Anticommutation bounds for Ising bonds with mixed axes in a field on a 16-site fragment of the face-centred cubic lattice

With Pauli matrices X, Y, Z on 16 sites, H is the sum of
−2XᵢXⱼ on i–j = 1–2, 2–4, 3–4, 4–8, 5–10, 8–12, 9–13, 11–12, 11–14, 12–15
−ZᵢZⱼ on i–j = 5–7, 9–10, 10–13
−YᵢYⱼ on i–j = 1–3, 2–3, 3–6, 4–6, 5–9, 7–10, 8–9, 11–15, 12–16, 14–15, 15–16
−Zᵢ on every site
Bound its lowest eigenvalue E₀.

Bounds, including those on the stars' eigenvalues, are rounded outwards (lower ones down, upper ones up). Percentages come from the printed bounds.

The 40 terms alone give E₀ ≥ −10×2 − 30×1 = −50. If strings P anticommute in pairs, (Σ cP)² = Σ c². Split H into such groups, and add up their minima:
  −2X₁X₂ − Y₁Y₃ − Z₁ ≥ −√6
  −2X₂X₄ − Y₂Y₃ − Z₂ ≥ −√6
  −2X₃X₄ − Y₃Y₆ − Z₃ ≥ −√6
  −2X₄X₈ − Y₄Y₆ − Z₄ ≥ −√6
  −2X₅X₁₀ − Z₅Z₇ − Y₅Y₉ ≥ −√6
  −2X₈X₁₂ − Y₁₂Y₁₆ − Z₁₂ ≥ −√6
  −2X₉X₁₃ − Y₈Y₉ − Z₉ ≥ −√6
  −2X₁₁X₁₂ − Y₁₁Y₁₅ − Z₁₁ ≥ −√6
  −2X₁₁X₁₄ − Y₁₄Y₁₅ − Z₁₄ ≥ −√6
  −2X₁₂X₁₅ − Y₁₅Y₁₆ − Z₁₅ ≥ −√6
  −Y₇Y₁₀ − Z₇ ≥ −√2
  the 8 terms left, one by one, ≥ −8
So E₀ ≥ −10×√6 − 8×1 − √2 ≥ −33.910.

Halving some terms between two groups does better:
  −2X₁X₂ − Y₁Y₃ − Z₁ ≥ −√6
  −2X₂X₄ − Y₂Y₃ − Z₂ ≥ −√6
  −2X₃X₄ − Y₃Y₆ − Z₃ ≥ −√6
  −X₄X₈ − 0.5Y₄Y₆ − Z₄ ≥ −1.5
  −X₄X₈ − 0.5Y₈Y₉ − Z₈ ≥ −1.5
  −X₅X₁₀ − Z₁₀Z₁₃ − 0.5Y₇Y₁₀ ≥ −1.5
  −X₅X₁₀ − 0.5Y₅Y₉ − Z₅ ≥ −1.5
  −2X₈X₁₂ − Y₁₂Y₁₆ − Z₁₂ ≥ −√6
  −X₉X₁₃ − Z₉Z₁₀ − 0.5Y₅Y₉ ≥ −1.5
  −X₉X₁₃ − 0.5Y₈Y₉ − Z₉ ≥ −1.5
  −2X₁₁X₁₂ − Y₁₁Y₁₅ − Z₁₁ ≥ −√6
  −2X₁₁X₁₄ − Y₁₄Y₁₅ − Z₁₄ ≥ −√6
  −2X₁₂X₁₅ − 0.5Y₁₅Y₁₆ − Z₁₅ ≥ −√5.25
  −Z₅Z₇ ≥ −1
  −0.5Y₄Y₆ − Z₆ ≥ −√1.25
  −0.5Y₇Y₁₀ − Z₁₀ ≥ −√1.25
  −0.5Y₁₅Y₁₆ − Z₁₆ ≥ −√1.25
  −Z₇ ≥ −1
  −Z₁₃ ≥ −1
So E₀ ≥ −6×√6 − 6×1.5 − √5.25 − 3×1 − 3×√1.25 ≥ −32.343.

Or split H into stars, each with the field on a site and half of each of its bonds. Their lowest eigenvalues are at least −1.5 for {1,14}, −2.292 for {2,8,10,11}, −2.062 for {3,9,15}, −3.202 for {4,12}, −1.871 for {5}, −1.415 for {6,16}, −1.582 for {7} and −1.803 for {13}, so E₀ ≥ −32.844.

From above, take a stabilizer state with Z₅ = Z₆ = Z₇ = Z₉ = Z₁₀ = Z₁₃ = Z₁₆ = X₁X₂ = X₂X₄ = X₃X₄ = X₄X₈ = X₈X₁₂ = X₁₁X₁₂ = X₁₁X₁₄ = X₁₂X₁₅ = +1. Then Z₅Z₇ = Z₅·Z₇ = +1, Z₉Z₁₀ = Z₉·Z₁₀ = +1 and Z₁₀Z₁₃ = Z₁₀·Z₁₃ = +1. The other 22 terms average 0, as each anticommutes with one of these (X₅X₁₀ with Z₅, X₉X₁₃ with Z₉, Y₁Y₃ with X₁X₂, Y₂Y₃ with X₁X₂, Y₃Y₆ with Z₆, Y₄Y₆ with Z₆, Y₅Y₉ with Z₅, Y₇Y₁₀ with Z₇, …). So E₀ ≤ −8×2 − 10×1 = −26.

A Lanczos vector on 65,536 states certifies E₀ ≤ −29.58728. Relative to that upper bound, the groups are 9.3% off, the stars 11% and the stabilizer state 12%. A moment bound minimizes ⟨H⟩ requiring only ⟨O†O⟩ ≥ 0, for O in the span of 1 and:
  the 48 single Paulis (221 moments after symmetry): E₀ ≥ −35.239, 19% off
  the 40 terms, knowing only which anticommute (Lovász): E₀ ≥ −31.530, 6.6% off
  the terms, with their true products (407 moments, 0.1 s): E₀ ≥ −31.375, 6.0% off
  + all strings on a site or bond (3698 moments, 17 s): E₀ ≥ −29.659, 0.24% off
  + products of touching terms (4908 moments, 37 s): E₀ ≥ −29.625, 0.13% off

Uncertified means of each type of term:
term | Lovász | last relaxation | a ground state
XX | 0.738 | 0.763 | 0.767
ZZ | 0.829 | 0.822 | 0.823
YY | 0.369 | 0.230 | 0.222
Z | 0.639 | 0.585 | 0.584